Choosing moments to bound the energy of a C₁₂H₁₀ non-Kekulé diradical with one square and one hexagon in the Hubbard model

The molecule is C₁₂H₁₀, with the SMILES [CH2]c1cc([CH2])cc(C2=CC=C2)c1. Its 12 carbons, numbered in that order, have one π orbital each, and the 13 bonds are 1–2–3–4–5, 6–7–8–9–10–11, 2–12, 4–6, 7–12 and 8–11. The Hamiltonian is H = −t Σ hᵢⱼ + U Σ nᵢ↑nᵢ↓, where hᵢⱼ = Σσ (c†ᵢσ cⱼσ + h.c.) hops along a bond. Here t = 1 and U = 4, so energies are in units of t.

E₀ is the lowest energy of this finite lattice model with 12 π electrons. Which of 10 families of constraints raise a lower bound on it most cheaply?

Bounds are rounded outwards (lower ones down, upper ones up). Unless stated otherwise, gaps and percentages come from the printed numbers.

The Hückel levels are ±2.358, ±2, ±1.414, ±1.199 and 0 (four times), so 12 free electrons leave an open shell, with four in the four orbitals at 0, at a total of −13.94. With the interaction, the best determinant found, with Sᶻ = 1, gives E₀ ≤ −5.871, and a Lanczos vector of spin 1 over 853,776 determinants gives E₀ ≤ −6.827. Their difference, 0.956, serves as the correlation energy.

A ground state makes the matrix ⟨A†B⟩ positive semidefinite for A, B in any list of operators, and has ⟨A†(Σnᵢ − 12)⟩ = 0, so the least ⟨H⟩ under these conditions is a lower bound. The first list has 1, cᵢσ, nᵢ, nᵢ↑nᵢ↓, cᵢ↑cᵢ↓, the spins Sᵢ and their adjoints. Averaging over spin rotations, particle–hole conjugation and the four permutations of the atoms that preserve H leaves 165 unknown moments, and the bound is −13.944, which up to rounding is no better than dropping the interaction. No state has the optimal moments found. They make atom 2 empty, single and double with probabilities p₀ = 0.000, p₁ = 1.000 and p₂ = 0.000, for which Cauchy–Schwarz limits √(⟨h₁₂⟩² + ⟨h₂₃⟩² + ⟨h₂,₁₂⟩²) to √(8p₁)(√p₀ + √p₂) = 0.00, yet they have √(1.247² + 1.079² + 1.048²) = 1.95.

At atom 2 the equations of motion are
  [c₂↑, H] = −c₁↑ − c₃↑ − c₁₂↑ + 4n₂↓c₂↑,
  [n₂↓c₂↑, H] = 4n₂↓c₂↑ − (n₂↓c₁↑ − S⁻₂c₁↓ + c†₁↓c₂↑c₂↓) − (n₂↓c₃↑ − S⁻₂c₃↓ + c†₃↓c₂↑c₂↓) − (n₂↓c₁₂↑ − S⁻₂c₁₂↓ + c†₁₂↓c₂↑c₂↓).
They suggest some of these 10 candidates, each taken together with adjoints, spin-rotated images and i ↔ j:
- Hubbard operators: nᵢ↓cᵢ↑ on the 12 atoms
- spin-flip hops: c†ᵢ↑cⱼ↓ on the 13 bonds
- triplet pairs: cᵢ↑cⱼ↑ on the 13 bonds
- spin-dressed electrons: Sᶻᵢcⱼ↑ + S⁻ᵢcⱼ↓ on the 13 bonds
- pair-dressed holes: c†ⱼ↓cᵢ↑cᵢ↓ on the 13 bonds
- electron triples: cᵢ↑cᵢ↓cⱼ↑ on the 13 bonds
- spin twists: Sᵢ×Sⱼ on the 13 bonds
- distant spin dressings: Sᶻᵢcₖ↑ + S⁻ᵢcₖ↓ on the 16 pairs i, k two bonds apart
- two-site density matrices: ρ ⪰ 0 on the 13 bonds
- four-site density matrices: ρ ⪰ 0 on the 23 connected sets of four

Each round tries every candidate left. The table gives the share of the remaining gap that it closes, and in brackets the moments that it adds. Of those that close at least 2% and a third of the round's largest share, the best per added moment is kept. A row ends when its family is kept, and too large means over 3500 moments. We stop after six rounds. Figures for sets whose bounds aren't printed use unrounded values.

candidate | round 1 | round 2 | round 3 | round 4 | round 5 | round 6
Hubbard operators | 81% (49) | 73% (42)
spin-flip hops | 0% (68) | 20% (68) | 0.4% (68) | 12% (68) | 6% (112) | 1% (110)
triplet pairs | 0% (34) | 0% (34) | 0% (34) | 0% (34) | 0% (34) | 0% (34)
spin-dressed electrons | 0% (118) | 38% (111) | 60% (167)
pair-dressed holes | 43% (104) | 21% (104) | 7% (160) | 3% (266) | 4% (266) | 5% (371)
electron triples | 0% (80) | 8% (73) | 0% (73) | 0% (73) | 0% (73) | 0% (73)
spin twists | 0% (34) | 21% (34) | 0.4% (34) | 22% (34)
distant spin dressings | 0% (160) | 18% (160) | 42% (221) | 52% (358) | 39% (358)
two-site density matrices | 30% (7)
four-site density matrices | too large | too large | too large | too large | too large | too large

round | added | moments | largest block | seconds for the kept set | E₀ ≥ | gap/correlation energy
1 | two-site density matrices | 172 | 9 | 0.1 | −11.837 | 524%
2 | Hubbard operators | 214 | 16 | 0.1 | −8.183 | 142%
3 | spin-dressed electrons | 381 | 30 | 0.2 | −7.364 | 56%
4 | spin twists | 415 | 30 | 0.2 | −7.246 | 44%
5 | distant spin dressings | 773 | 47 | 0.6 | −7.083 | 27%
6 | pair-dressed holes | 1144 | 61 | 1.3 | −7.069 | 25%

The spin-dressed electrons work together with the two-site density matrices: they raise the bound by under 0.001 in round 1, but by 1.905 in round 2. Once the Hubbard operators are in, the gain from spin twists falls from 1.075 to 0.005. Leaving one family out of the final set multiplies its gap by 1.04 (two-site density matrices), 9.3 (Hubbard operators), 3.1 (spin-dressed electrons), 1.01 (spin twists), 1.67 (distant spin dressings) and 1.06 (pair-dressed holes).

Here are some uncertified moments of the optima found, beside the symmetry-averaged trial state's. Some spin correlations are left out.

moment | round 1 | round 2 | round 6 | trial state
⟨n₁↑n₁↓⟩ | 0.042 | 0.045 | 0.053 | 0.054
⟨n₂↑n₂↓⟩ | 0.048 | 0.120 | 0.124 | 0.127
⟨n₃↑n₃↓⟩ | 0.048 | 0.075 | 0.094 | 0.096
⟨n₆↑n₆↓⟩ | 0.048 | 0.077 | 0.095 | 0.098
⟨n₇↑n₇↓⟩ | 0.048 | 0.114 | 0.122 | 0.126
⟨h₁₂⟩ | 1.060 | 1.044 | 0.917 | 0.934
⟨h₂₃⟩ | 1.141 | 0.932 | 0.921 | 0.898
⟨h₂,₁₂⟩ | 1.157 | 0.922 | 0.901 | 0.870
⟨h₆₇⟩ | 1.139 | 0.970 | 0.966 | 0.965
⟨h₇₈⟩ | 0.960 | 0.849 | 0.766 | 0.703
⟨S₁·S₂⟩ | – | – | −0.302 | −0.309
⟨S₂·S₃⟩ | – | – | −0.250 | −0.254
⟨S₂·S₁₂⟩ | – | – | −0.241 | −0.237
⟨S₆·S₇⟩ | – | – | −0.277 | −0.288

The mean occupations per one-electron orbital, each rounded on its own, are:

level | round 1 | round 2 | round 6 | trial state
−2.358 | 1.997 | 1.921 | 1.853 | 1.856
−2.000 | 1.994 | 1.894 | 1.832 | 1.825
−1.414 | 1.991 | 1.817 | 1.788 | 1.763
−1.199 | 1.997 | 1.768 | 1.765 | 1.726
0.000 | 1.000 | 1.000 | 1.000 | 1.000
1.199 | 0.003 | 0.232 | 0.235 | 0.274
1.414 | 0.009 | 0.184 | 0.212 | 0.237
2.000 | 0.006 | 0.106 | 0.168 | 0.175
2.358 | 0.003 | 0.079 | 0.147 | 0.144

With the multipliers checked in interval arithmetic, the families kept give −7.069 ≤ E₀ ≤ −6.827. For other values of U, here is the bracket with the first list and Hubbard operators, and the share of it that one more family closes. Families that would need 1800 moments or more in the original model are left out.

U | 1 | 2 | 8 | 16
E₀ ≤ | −11.606 | −9.658 | −4.010 | −2.120
E₀ ≥ | −12.097 | −10.544 | −5.405 | −3.069
spin-flip hops | 0% | 0% | 0% | 0%
triplet pairs | 0% | 0% | 0% | 0%
spin-dressed electrons | 71% | 68% | 58% | 60%
pair-dressed holes | 6% | 6% | 4% | 2%
electron triples | 0% | 0% | 0% | 0%
spin twists | 0% | 0% | 0% | 0%
distant spin dressings | 62% | 54% | 26% | 14%
two-site density matrices | 0% | 0% | 0% | 0%